Five impenetrable particles of unequal masses

Point particles of masses 3, 4, 2, 3 and 4 keep that order in a hard box of length 1. H = −Σ(1/mᵢ)∂ᵢ², and ψ vanishes at every contact, so this is a billiard in a 5-simplex. Bound its ground energy E, in units of π².

Bounds are rounded outwards (lower ones down, upper ones up). Percentages come from the printed bounds.

Equal masses m are free fermions with E = 55/m, and adding mass lowers E, so 55/4 ≤ E ≤ 55/2.

Let s₀, …, s₅ be the gaps. Their product φ is positive, and its local energy Hφ/φ, whose minimum is a lower bound (Barta), is 2/(3s₀s₁) + 1/(2s₁s₂) + 1/(s₂s₃) + 2/(3s₃s₄) + 1/(2s₄s₅). Apply AM–GM with the weights (8, 4, 8, 5, 7)/32. The resulting monomial is least at s = (8, 12, 12, 13, 12, 7)/64, so π²E ≥ 8×32³/(7⁷·8⁸·12³⁶·13¹³·15⁵·16¹²·24⁸·28⁷)^(1/32), or E ≥ 11.22.

Dropping the kinetic energy of every (k + 1)-th particle turns it into a wall that may stand anywhere. A block between walls costs e/length², and by Hölder the blocks together cost at least (Σ∛e)³. Unequal blocks are triangles and tetrahedra, certified by finite elements. Their e and all cube roots are rounded down.

k | frozen particles | blocks' masses and e | cost
1 | 1, 3, 5 | (4) 1/4; (3) 1/3 | (0.629 + 0.693)³ ≥ 2.310
1 | 2, 4 | (3) 1/3; (2) 1/2; (4) 1/4 | (0.693 + 0.793 + 0.629)³ ≥ 9.460
2 | 1, 4 | (4, 2) 1.821; (4) 1/4 | (1.221 + 0.629)³ ≥ 6.331
2 | 2, 5 | (3) 1/3; (2, 3) 2.062 | (0.693 + 1.272)³ ≥ 7.587
2 | 3 | (3, 4) 1.450; (3, 4) 1.450 | (1.131 + 1.131)³ ≥ 11.57
3 | 1, 5 | (4, 2, 3) 4.873 | (1.695)³ ≥ 4.869
3 | 2 | (3) 1/3; (2, 3, 4) 4.953 | (0.693 + 1.704)³ ≥ 13.77
3 | 3 | (3, 4) 1.450; (3, 4) 1.450 | (1.131 + 1.131)³ ≥ 11.57
3 | 4 | (3, 4, 2) 5.043; (4) 1/4 | (1.714 + 0.629)³ ≥ 12.86

Each particle moves in k of its k + 1 rows, so E ≥ 2.310 + 9.460 ≥ 11.77, E ≥ (6.331 + 7.587 + 11.57)/2 ≥ 12.74 and E ≥ (4.869 + 13.77 + 11.57 + 12.86)/3 ≥ 14.35. From above, try Πsᵃ, with a power a for each gap.

gap | adjacent Σ1/m | a | Σ(1/m)/(2a − 1) | mean s
s₀ | 1/3 | 5/4 | 2/9 | 3.5/24 = 0.146
s₁ | 1/3 + 1/4 = 7/12 | 3/2 | 7/24 | 4/24 = 0.167
s₂ | 1/4 + 1/2 = 3/4 | 7/4 | 3/10 | 4.5/24 = 0.188
s₃ | 1/2 + 1/3 = 5/6 | 7/4 | 1/3 | 4.5/24 = 0.188
s₄ | 1/3 + 1/4 = 7/12 | 3/2 | 7/24 | 4/24 = 0.167
s₅ | 1/4 | 5/4 | 1/6 | 3.5/24 = 0.146

With Σ(2a + 1) = 24 and the fourth column's sum, Dirichlet's integral gives π²E ≤ 23×22×(289/180)/4. A polynomial factor improves on it:

degree | terms | E ≤ | excess over 14.35 | time
0 | 1 | 20.58 | 43% | 5 ms
1 | 6 | 20.41 | 42% | 5 ms
2 | 21 | 19.09 | 33% | 6 ms
3 | 56 | 18.74 | 31% | 9 ms

So 14.35 ≤ E ≤ 18.74, where the lower bound is that of k = 3. The last trial state has the mean gaps (0.141, 0.172, 0.190, 0.195, 0.172, 0.130).